Bounds on the magnetization of the extended Hubbard model on a chain with triangles, four-rings and five sites per cell at n = 9/10

Spin-½ electrons move on an infinite one-dimensional lattice with sites A, B, C, D and E in each cell. Each cell's bonds, with the far end's cell offset in brackets, are of four types:
  α: A–B
  β: A–D, B–D, D–A(1), D–B(1)
  γ: A–E, B–C
  δ: C–E
Coordination numbers are 4 for A, B and D, and 2 for C and E.

  H = Σ_bonds [−t T_ij + V n_i n_j] + Σ_sites U d_i,

with T_ij = Σ_σ (c†_iσ c_jσ + h.c.), n_i = n_i↑ + n_i↓ and d_i = n_i↑ n_i↓. Here t = 1, V = 1 and U = 8. There are n = 9/10 electrons per site, or 9/2 per cell. Let m be twice the total Sᶻ per site, and e(m) the lowest energy per site at that m. How large can m be in a ground state, with and without a field term −b m?

Bounds are rounded outwards (lower ones down, upper ones up), and the lines' intercepts down; a tiny safety margin can shift even round values. Percentages come from the printed numbers, and the percentage of saturation is rounded up.

Lower bounds come from Anderson's argument. In a symmetry-averaged state equivalent terms have equal means, so one cell of H − μ Σ n_i − 2bSᶻ has the same mean as any cluster operator h with the same total coefficient for each type of term. That mean is at least the lowest level of h over all particle numbers, or the sum of these if several clusters share h. The equivalent sites are A ~ B and C ~ E. The coefficients are optimized on the sites A0 B0 C0 E0 (I) and D0 A1 B1 D1 (II), and then on A0 B0 D0 A1 B1 C1 D1 E1, there with T_ij and S_i·S_j allowed on further pairs (S_i the spin at i), in 13 s a point. Sites are named by position, so B1 is site B of cell 1. Upper bounds are from matrix-product states of bond dimension up to 56. The gap between the two is given relative to the energy 0.768 that the lowest trial state gains over uncorrelated sites, filled at random so as to minimize just the on-site terms. These have energy 1.296.

At m = 1/10, with sites numbered from 1 as listed, the coefficients on four sites, at μ = 5.04 and b = 0, round to
  h on I = −0.77 T_12 − 2(T_14 + T_23)/2 − T_34 + 4.59(d_1 + d_2)/2 + 16(d_3 + d_4)/2 − 0.68 n_1 n_2 + 2(n_1 n_4 + n_2 n_3)/2 + n_3 n_4 − 0.68(n_1 + n_2)/2 − 10.08(n_3 + n_4)/2.
  h on II = −0.23 T_23 − 4(T_12 + T_13 + T_24 + T_34)/4 + 11.41(d_2 + d_3)/2 + 8(d_1 + d_4)/2 + 1.68 n_2 n_3 + 4(n_1 n_2 + n_1 n_3 + n_2 n_4 + n_3 n_4)/4 − 9.4(n_2 + n_3)/2 − 5.04(n_1 + n_4)/2.
With 0, 1, 2, … electrons the lowest levels are about 0.00, −6.24, −10.19, −10.292, −10.292, −8.05, −5.73, 0.18, 8.35 on I; 0.00, −6.06, −10.18, −10.905, −10.903, −7.93, −3.38, 4.04, 13.25 on II. The proved minima give e ≥ [−10.2921 − 10.9055 + 5.04 × 4.5]/5 ≥ 0.296. A separate certificate, not shown, has less rounded coefficients, and its own minima over all particle numbers give 0.297.

At m = 7/10, the coefficients on four sites, at μ = 5.22 and b = 1.31, round to
  h on I = −0.04 T_12 − 2(T_14 + T_23)/2 − T_34 + 1.63(d_1 + d_2)/2 + 16(d_3 + d_4)/2 − 0.2 n_1 n_2 + 2(n_1 n_4 + n_2 n_3)/2 + n_3 n_4 − 1.68(n_1 + n_2)/2 − 10.44(n_3 + n_4)/2 − 1.13(Sᶻ_1 + Sᶻ_2)/2 − 5.24(Sᶻ_3 + Sᶻ_4)/2.
  h on II = −0.96 T_23 − 4(T_12 + T_13 + T_24 + T_34)/4 + 14.37(d_2 + d_3)/2 + 8(d_1 + d_4)/2 + 1.2 n_2 n_3 + 4(n_1 n_2 + n_1 n_3 + n_2 n_4 + n_3 n_4)/4 − 8.76(n_2 + n_3)/2 − 5.22(n_1 + n_4)/2 − 4.11(Sᶻ_2 + Sᶻ_3)/2 − 2.62(Sᶻ_1 + Sᶻ_4)/2.
The levels are about 0.00, −7.68, −12.505, −12.506, −12.505, −11.74, −10.97, −4.64, 4.59 on I; 0.00, −7.35, −10.71, −12.143, −12.145, −9.33, −5.05, 4.02, 15.21 on II. The proved minima give e ≥ [−12.5058 − 12.1451 + 5.22 × 4.5 + 1.31 × 3.5]/5 ≥ 0.684. A separate certificate with less rounded coefficients gives 0.686.

The table's other lower bounds, including all those on 8 sites, come from separate certificates that are not shown. Unless stated otherwise, what follows uses the better lower bound in each row. Full polarization is m = 9/10. Each certificate holds at every m, as a line of slope b below e(m).
m | lower bound, 4 sites | lower bound, 8 sites | upper bound | gap | the better bound's line
0 | 0.297 | 0.475 | 0.528 | 6.9% | 0.475
1/10 | 0.297 | 0.479 | 0.529 | 6.5% | 0.468 + 0.105m
3/10 | 0.333 | 0.513 | 0.562 | 6.4% | 0.459 + 0.177m
1/2 | 0.438 | 0.562 | 0.604 | 5.5% | 0.288 + 0.547m
7/10 | 0.686 | 0.736 | 0.772 | 4.7% | −0.011 + 1.066m
9/10 | 0.954 | 0.955 | 0.987 | 4.2% | –
At full polarization any large enough b will do, so no line is listed.

Without a field, no line may lie above a trial energy at the ground state's m. Here the state with m = 0 reaches 0.528, so m ≤ (0.528 − 0.459)/0.177 ≤ 0.39. That is 44% of saturation at most. By convexity and spin reversal e(0) is the minimum, so full polarization costs at least 0.955 − 0.528 = 0.427 and at most 0.987 − 0.475 = 0.512 per site. To beat the state with m = 7/10, saturation needs b ≥ (0.955 − 0.772)/0.2 ≥ 0.915.

In a field, m minimizes e − bm. A line a + sm and a trial value Φ of e − bm then require a + (s − b)m ≤ Φ.
  At b = 0.2 the state with m = 3/10 reaches 0.502, so m ≤ (0.502 + 0.011)/(1.066 − 0.2) ≤ 0.60.
  At b = 0.4 the state with m = 1/2 reaches 0.404, so m ≥ (0.404 − 0.459)/(0.177 − 0.4) ≥ 0.24 and m ≤ (0.404 + 0.011)/(1.066 − 0.4) ≤ 0.63.
  At b = 0.6 the state with m = 1/2 reaches 0.304, so m ≥ (0.304 − 0.459)/(0.177 − 0.6) ≥ 0.36 and m ≤ (0.304 + 0.011)/(1.066 − 0.6) ≤ 0.68.
  At b = 0.9 the state with m = 7/10 reaches 0.142, so m ≥ (0.142 − 0.459)/(0.177 − 0.9) ≥ 0.43.

Convexity also brackets the field that holds a given m between chords (lower limits under 0.01 are left out):
  m = 1/10: b ≤ (0.604 − 0.479)/0.4 ≤ 0.32
  m = 3/10: b ≤ (0.604 − 0.513)/0.2 ≤ 0.46
  m = 1/2: b ≥ (0.562 − 0.529)/0.4 ≥ 0.08 and b ≤ (0.772 − 0.562)/0.2 ≤ 1.05
  m = 7/10: b ≥ (0.736 − 0.604)/0.2 ≥ 0.66 and b ≤ (0.987 − 0.736)/0.2 ≤ 1.26